A trion with unlike holes: a lower bound from the local energy, built term by term

Particles 1, 2 and 3 move with masses 1, 1.25 and 1 and charges 1, 1 and −1, and their centre of mass is at rest. The distances of 1 and 2 from 3 are a and b, and from each other u. Throughout, ∇² stands for Σ∇ᵢ²/mᵢ and ∇f·∇g for Σ∇ᵢf·∇ᵢg/mᵢ, summed over the moving particles. E is the ground-state energy. In units with ħ = 1, in which the Coulomb energy of unit charges at unit distance is 1,
  H = −∇²/2 + V, with V = −1/a − 1/b + 1/u.
A large variational calculation gives E ≈ −0.28069 (computed), and the continuum starts at −5/18. The task is to prove a lower bound without a basis set.

The configurations are |a − b| ≤ u ≤ a + b. The cosines of the triangle's angles at 1, 2 and 3 are c₁ = (a² + u² − b²)/(2au), c₂ = (b² + u² − a²)/(2bu) and c = (a² + b² − u²)/(2ab). The lowest state is unique and has no nodes, so it is a function of a, b and u. With Δ = ∇²,
  |∇a|² = 2, |∇b|² = 9/5, |∇u|² = 9/5, ∇a·∇b = c, ∇a·∇u = c₁, ∇b·∇u = 4c₂/5, Δa = 4/a, Δb = 18/(5b), Δu = 18/(5u).

The local energy of φ = exp(−S) is
  W = Hφ/φ = V + ΔS/2 − |∇S|²/2.
For any state ψ of this form, integration by parts gives ⟨ψ|H − W|ψ⟩ = ∫|∇ψ − ψ∇φ/φ|²/2 ≥ 0, so E ≥ inf W (Barta's inequality). Here S must be finite inside the region. It may have cusps, but no kink across a surface, which would add a delta function to W. W is concave in the coefficients of S, so optimizing them is a convex problem with one constraint for each configuration, and only a few constraints are active. Adding a multiple of f to S changes W at the rate Δf/2 − ∇S·∇f. It can raise the best bound by at most its coefficient times the sum of these rates, weighted by the active constraints' Lagrange multipliers. Limits are for ε → 0⁺. Where W diverges, the constraint is that its leading coefficient is not negative, and the rates are those of that coefficient. The rates use the printed coefficients. Multipliers and optimized values are only computed. The multipliers add up to 1, apart from those where W diverges, and negligible ones are left out. “Proved” means that W ≥ the bound, with its denominators cleared, was verified rigorously for all configurations by Bernstein subdivision. Proved bounds are rounded down, and the gaps and their percentages come from the bounds and E as printed.

Start with S = αa + βb + γu, for which
  W = (2α − 1)/a + (9β − 5)/(5b) + (9γ + 5)/(5u) − α² − 9β²/10 − 9γ²/10 − αβc − αγc₁ − 4βγc₂/5.
With γ = 0, β = 0.56 and α = 0.5, E ≥ −0.82 is proved, which leaves a gap of 0.54 to the computed E.
At the optimum, the active constraints are:
  (1) a = 1/ε + 5, b = 5, u = 1/ε (particle 1 far away, in line on the same side of 3): W → −α² − αβ − αγ − 0.9β² + 0.8βγ − 0.9γ² + 0.36β − 0.2, multiplier 0.5
  (2) a = 5, b = 1/ε + 5, u = 1/ε (particle 2 far away, in line on the same side of 3): W → −α² − αβ + αγ − 0.9β² − 0.8βγ − 0.9γ² + 0.4α − 0.2, multiplier 0.5
  (3) a = 5 + ε, b = ε, u = 5 (particle 2 at 3, in line on the same side of 3): εW → 9β/5 − 1, multiplier 0.73
  (4) a = ε, b = 5 + ε, u = 5 (particle 1 at 3, in line on the same side of 3): εW → 2α − 1, multiplier 0.68
Constraint (1) lies on a = 1/ε + ℓ, b = ℓ, u = 1/ε for some ℓ, where
  W → (9β − 5)/(5ℓ) − (α + 0.5β + 0.5γ)² − 13(β − γ)²/20.

Each new term comes from a scan of simple ones, with constants sized from the variational wave function. Every candidate in turn is added, with all the coefficients roughly optimized, and one is picked by how much of the gap it closes, with a penalty for a long Δf. The other candidates shown are sampled afterwards, favouring those that gain, but leaving out any that beat it or nearly tie. Pairs of the candidates shown are tried too, though some may be skipped. A pair is kept only if it looks clearly better than those tried that include the term picked and have no tiny coefficient. The search also tries dropping a term that it added earlier, or changing any constant in it. These tries are reported only when they are adopted.

Round 1. About 170 candidates are tried for a term δf, including these:
  f = ab/(a + b + u), Δf = 18a/(5b(a + b + u)) + 4b/(a(a + b + u)) + 2c/(a + b + u) − 2a(18 + 5c + 4c₂)/(5(a + b + u)²) − 18ab/(5u(a + b + u)²) − 2b(4 + c + c₁)/(a + b + u)² + 4ab(14 + 5c + 5c₁ + 4c₂)/(5(a + b + u)³).
  f = 1/(5 + b + u), Δf = −18/(5b(5 + b + u)²) − 18/(5u(5 + b + u)²) + 4(9 + 4c₂)/(5(5 + b + u)³).
  f = a²/(30 + a), Δf = 12/(30 + a) − 12a/(30 + a)² + 4a²/(30 + a)³.
  f = b²/(a + u), Δf = 54/(5(a + u)) − 4b²/(a(a + u)²) − 18b²/(5u(a + u)²) − 4b(5c + 4c₂)/(5(a + u)²) + 2b²(19 + 10c₁)/(5(a + u)³).
  f = 1/(20 + b + u), Δf = −18/(5b(20 + b + u)²) − 18/(5u(20 + b + u)²) + 4(9 + 4c₂)/(5(20 + b + u)³).
With all the coefficients optimized again:
  f | rates at (1), (2), (3), (4) | weighted sum | best δ | bound
  ab/(a + b + u) | −0.57, −0.58, 0.9, 1 | 0.76 | 0.44 | −0.53
  1/(5 + b + u) | 0, 0, −0.018, 0 | −0.013 | no gain (meaning under about 1% of what is left to gain)
  a²/(30 + a) | −1.6, −0.27, 0, 0 | −0.94 | no gain
  b²/(a + u) | 0, −1.9, 0, −2 | −2.3 | −0.14 | −0.67
  1/(20 + b + u) | 0, 0, −0.0029, 0 | −0.0021 | no gain
Keep ab/(a + b + u), so that S = αa + βb + γu + δab/(a + b + u).
With δ = 0.45, γ = 0.23, β = 0.34 and α = 0.28, E ≥ −0.54 is proved, which leaves a gap of 0.26.
At the optimum, the active constraints are:
  (1) a = 1.23/ε, b = 1.15/ε, u = 0.38/ε (both far away, 18° apart as seen from 3): multiplier 1
  (2) a = 0.4ε, b = ε, u = 1.4ε (both at 3, in line on opposite sides of 3): εW → 5α + 9β/5 + 9γ/7 + 1831δ/1715 − 39/14, multiplier 0.23
  (3) a = ε, b = 0.13ε, u = 1.13ε (both at 3, in line on opposite sides of 3): the coefficient of 1/ε in W, multiplier 0.055

Round 2. About 170 candidates are tried for a term ηf, including these:
  f = 1/(20 + a + u), Δf = −4/(a(20 + a + u)²) − 18/(5u(20 + a + u)²) + 2(19 + 10c₁)/(5(20 + a + u)³).
  f = ln(500 + a²), Δf = 12/(500 + a²) − 8a²/(500 + a²)².
  f = ln(200 + a²), Δf = 12/(200 + a²) − 8a²/(200 + a²)².
  f = 1/(5 + a + b), Δf = −4/(a(5 + a + b)²) − 18/(5b(5 + a + b)²) + 2(19 + 10c)/(5(5 + a + b)³).
  f = au/(a + b + u), Δf = 18a/(5u(a + b + u)) + 4u/(a(a + b + u)) + 2c₁/(a + b + u) − 2a(18 + 5c₁ + 4c₂)/(5(a + b + u)²) − 18au/(5b(a + b + u)²) − 2u(4 + c + c₁)/(a + b + u)² + 4au(14 + 5c + 5c₁ + 4c₂)/(5(a + b + u)³).
With all the coefficients optimized again:
  f | rates at (1), (2), (3) | weighted sum | best η | bound
  1/(20 + a + u) | 0, −0.016, −0.0090 | −0.0042 | −84 | −0.421
  ln(500 + a²) | 0, 0, 0 | 0 | no gain
  ln(200 + a²) | 0, 0, 0 | 0 | no gain
  1/(5 + a + b) | 0, −0.27, −0.63 | −0.097 | −8.8 | −0.334
  au/(a + b + u) | −0.17, 2.1, −2.2 | 0.19 | 0.041 | −0.526
Keep 1/(5 + a + b), so that S = αa + βb + γu + δab/(a + b + u) + η/(5 + a + b).
With η = −9, δ = 0.78, γ = 0.1, β = 0.167 and α = 0.11, E ≥ −0.335 is proved, which leaves a gap of 0.054.

So far, S = 0.11a + 0.167b + 0.1u + 0.78ab/(a + b + u) − 9/(5 + a + b)
gives E ≥ −0.335. The gap is 10% of the first one, and 1900% of the binding energy.

The search went further. Those steps are left out, as each gained little or was not proved, but they did lead to a better bound. The best one proved is E ≥ −0.331, which leaves a gap of 0.050, and comes from
  S = 0.11a + 0.16b + 0.13u + 0.8ab/(a + b + u) − 10/(5 + a + b) + 5/(5 + a + u).